Moment hierarchy for a compass–Heisenberg-type model on the dice lattice, K = (1, 1), J = 0.5

Spins 1/2 with Pauli matrices σ = (X, Y, Z) sit on the infinite dice lattice (the dual of the tiling 3.6.3.6). Its 2D cell has three sites (A, B1, B2), and B1(1,0) is B1 shifted by (1,0) cells. Each cell's six bonds form two symmetry classes:
class 1, K₁ = 1: x-bonds A–B1, A–B1(1,0), A–B2, A–B2(−1,0) (making one-dimensional strands)
class 2, K₂ = 1: y-bonds A–B1(0,1), A–B2(0,−1) (making three-site paths)
H = Σ K σᵞᵢσᵞⱼ + J Σ σᵢ·σⱼ counts each bond once, with J = 0.5. Here γ is the bond's own axis. Bound the ground-state energy per site, e.

Bounds and proved ranges are rounded outwards (lower ends down, upper ends up). Gaps and percentages come from the printed numbers.

Let k₁, k₂ be the means of ⟨σᵞσᵞ⟩ over each class and c₁, c₂ those of ⟨σ·σ⟩ over each class. Then e = (4/3)k₁ + (2/3)k₂ + (2/3)c₁ + (1/3)c₂. One bond is diagonal in Bell states, with levels −2.5, −0.5, 1.5, 1.5. Term by term, e ≥ −2 × 2.5 = −5.0000.

Any state bounds e from above. These repeat a unit along the given cell vectors, perhaps with commuting or disjoint gates on top, so that interval arithmetic can evaluate them on the infinite lattice.
optimized unit | repeated by | e ≤
three unentangled spins | (1,0) (0,1) | −2.3333
three spins with 6 commuting gates exp(−iθSᶻSᶻ), one a bond, in local axes | (1,0) (0,1) | −2.5538
one 15-site cluster | (2,−3) (1,1) | −2.5034
one 12-site cluster joined by three 4-site gates | (2,−2) (1,1) | −2.5538

The matrix ⟨P†Q⟩ over any list of operators is positive semidefinite in every state. A ground state averaged over symmetries keeps its energy, so entries can be equated under translations and 4 point operations, and many vanish or coincide by spin symmetries and time reversal. Optimizing over the remaining entries, or moments, is a semidefinite program, whose dual certificate is verified in interval arithmetic. Lists are centred on A and B1, with 1 included, and reach is the sum of an operator's sites' distances from the centre, in bonds. For example, with A, B1, B1(0,1), B2 as sites 0 to 3, the matrix's real part includes
P \ Q | X₀ | X₁ | X₂ | iZ₀Y₂ | iZ₀Y₃
X₀ | 1 | k₁ | ⟨X₀X₂⟩ | k₂ | ⟨Y₀Y₃⟩
X₁ | k₁ | 1 | ⟨X₁X₂⟩ | 0 | 0
X₂ | ⟨X₀X₂⟩ | ⟨X₁X₂⟩ | 1 | −⟨Z₀Z₂⟩ | 0
iZ₀Y₂ | k₂ | 0 | −⟨Z₀Z₂⟩ | 1 | ⟨Y₂Y₃⟩
iZ₀Y₃ | ⟨Y₀Y₃⟩ | 0 | 0 | ⟨Y₂Y₃⟩ | 1

rung | operators added (how many at each centre) | moments | e ≥ | relative gap to −2.5538 | uncertified k₁, k₂, c₁, c₂ | seconds
1 | X, Y, Z to reach 1 (21+12); H's own bond strings to reach 1 (18+9) | 30 | −2.6980 | 5.6% | −0.82, −0.35, −1.31, −1.48 | <0.1
2 | X, Y, Z to reach 2 (39+48) | 87 | −2.6980 | 5.6% | −0.82, −0.35, −1.31, −1.48 | <0.1
3 | other Pauli strings on bonds to reach 1 (36+18) | 87 | −2.6299 | 3.0% | −0.84, −0.31, −1.26, −1.39 | <0.1
4 | products of spins two steps apart to reach 2 (189+135) | 891 | −2.5919 | 1.5% | −0.88, −0.26, −1.20, −1.36 | 0.8
5 | three-spin products to reach 2 (405+81) | 891 | −2.5811 | 1.1% | −0.88, −0.25, −1.19, −1.35 | 0.8
6 | X, Y, Z to reach 3 (93+75); H's own bond strings to reach 5 (126+117); other Pauli strings on bonds to reach 3 (108+108); three-spin products to reach 3 (729+486) | 6588 | −2.5689 | 0.59% | −0.89, −0.23, −1.17, −1.34 | 98
Three-spin products live on connected triples.

Starting from rung 5's −2.5811, each group of operators is either dropped or extended by one shell, and the extensions' gains were used to choose rung 6:
operators | e ≥ if dropped | next reach (how many) | moments | e ≥ if extended
X, Y, Z | −2.5811 | 3 (93+75) | 2700 | −2.5780
H's own bond strings | −2.5811 | 3 (54+54) | 1866 | −2.5793
other Pauli strings on bonds | −2.5811 | 3 (108+108) | 2184 | −2.5755
products of spins two steps apart | −2.6019 | not run | – | –
three-spin products | −2.5919 | 3 (729+486) | 3051 | −2.5710
Dropping products of spins two steps apart costs most, 0.0208 or 76% of that rung's gap. Of the extensions that were run, that of three-spin products gains most, 0.0101 or 37% of that rung's gap. Adding other Pauli strings on bonds gained 0.0681 at first, but none of that is lost by dropping them now.

Rung 6 raises the −5.0000 found by hand to −2.5689, with a separate certificate that isn't printed. So −2.5689 ≤ e ≤ −2.5538, which is 0.2205 to 0.2356 below the unentangled state's −2.3333. Diagonalizing 12 sites with periods (2,−2) (1,1) gives an uncertified −2.5742, which the lower bound rules out for the infinite lattice. Minimizing and maximizing a mean under rung 5 and e ≤ −2.5538 bounds it too.
symmetry-averaged mean | rung 6, uncertified | best trial state | proved range
k₁ | −0.887 | −0.902 | −0.946 to −0.774
k₂ | −0.233 | −0.217 | −0.374 to −0.140
c₁ | −1.174 | −1.135 | not run
c₂ | −1.343 | −1.350 | −1.525 to −1.160

At other values of J, rung 5 and a state with commuting gates, its repeating unit and angles chosen afresh for each row, give these bounds, beside the rung's uncertified means:
J | e ≥ | e ≤ | relative gap | k₁ | k₂ | c₁ | c₂
−0.1 | −1.3389 | −1.3340 | 0.37% | −0.94 | −0.21 | −0.81 | 0.93
0.1 | −1.6162 | −1.6107 | 0.34% | −0.94 | −0.20 | −1.04 | −1.35
0.3 | −2.0888 | −2.0751 | 0.66% | −0.91 | −0.23 | −1.14 | −1.36
0.7 | −3.0839 | −3.0393 | 1.5% | −0.85 | −0.27 | −1.22 | −1.35
0.9 | −3.5929 | −3.5288 | 1.8% | −0.83 | −0.28 | −1.24 | −1.35
1.3 | −4.6215 | −4.5137 | 2.4% | −0.80 | −0.30 | −1.27 | −1.34